Rydberg blockade on a 4×2 array, at detuning Δ = −1

8 atoms sit on a square grid of spacing 1:
  1  2
  3  4
  5  6
  7  8
A radius of 1.2 blockades 10 pairs: 1–2, 1–3, 2–4, 3–4, 3–5, 4–6, 5–6, 5–7, 6–8, 7–8. No such pair may be doubly excited. In units of half the Rabi frequency, H = −Σ σˣᵢ − Δk on the allowed configurations, where k counts excited atoms and Δ = −1. Bound the lowest energy E₀.

Bounds, including those on Hψ/ψ, ⟨k⟩ and the cliques' levels, are rounded outwards (lower ones down, upper ones up). Widths come from the printed bounds.

Keeping the blockade only inside the cliques {1,2}, {3,4}, {5,7}, {6,8} enlarges the space, which can only lower the energy. Each clique is then a superatom whose drive grows as √size, with lowest level −(−1 + √(1 + 4×2))/2 = −1, so E₀ ≥ −4×1 = −4.

Off-diagonal elements are ≤ 0, so E₀ ≥ min Hψ/ψ for any ψ > 0 (Barta). The N(k) configurations with k excitations leave at most F(k) atoms free to be excited. Take ψ = 0.5ᵏ. Then Hψ/ψ (last column) is lowest for an excited set that leaves the most free:
k | N | such a set | its free atoms | F | −k/0.5 + k − 0.5F ≥
0 | 1 | {} | {1…8} | 8 | −4
1 | 8 | {1} | {4…8} | 5 | −3.5
2 | 18 | {1,4} | {5,7,8} | 3 | −3.5
3 | 12 | {1,4,5} | {8} | 1 | −3.5
4 | 2 | {1,4,5,8} | {} | 0 | −4
So this ψ gives E₀ ≥ −4.00. From above, ψ = 0.45ᵏ weights the rows by N×0.2025ᵏ ≈ 1, 1.62, 0.738, 0.0996, 0.00336. The unrounded weights give ⟨k⟩ ≥ 0.9848, so E₀ ≤ −(−1 + 2/0.45)⟨k⟩ ≤ −3.39.

Now let ψ be any function of k. Barta gives E₀ ≥ −3.63 if every ratio r(k) = ψ(k+1)/ψ(k) has F(k)r(k) ≤ 3.63 + k − k/r(k−1). Rounding each down:
  r(0) = 3.63/8 → 0.453
  r(1) = (3.63 + 1 − 1/0.453)/5 → 0.484
  r(2) = (3.63 + 2 − 2/0.484)/3 → 0.499
  r(3) = (3.63 + 3 − 3/0.499)/1 → 0.617
and finally 3.63 + 4 − 4/0.617 ≈ 1.1 ≥ 0. This is a tridiagonal eigenproblem with squared off-diagonals (k+1)F(k) = 8, 10, 9, 4. Rayleigh's upper bound replaces F(k) by its mean (k+1)N(k+1)/N(k), giving 8, 2²×18/8 ≈ 9.00, 3²×12/18 ≈ 6.00, 4²×2/12 ≈ 2.67.

Barta's and Rayleigh's bounds, each optimized separately, with parameters counted after symmetry and widths relative to the 3.4088 that driving provably gains:
  ψ(k), from the two tridiagonal eigenvalues (4 parameters): [−3.6215, −3.3979], 6.6%
  a factor per excited atom (2 parameters): [−4.0000, −3.3977], 18%
  × a function of k (5 parameters): [−3.5660, −3.4022], 4.8%
  × a factor per free atom (7 parameters): [−3.4252, −3.4085], 0.49%
  × pair factors at distance 2 in the blockade graph (9 parameters): [−3.4210, −3.4086], 0.36%
  eigenvector (all 41 configurations): [−3.4089, −3.4088]

Eigenvectors also give E₀ ≥ −3.1759 at Δ = −1.25 and −3.6686 at −0.75. By concavity in Δ, the ground state's ⟨k⟩ lies between 4(3.4088 − 3.1759) = 0.9316 and 4(3.6686 − 3.4088) = 1.0392.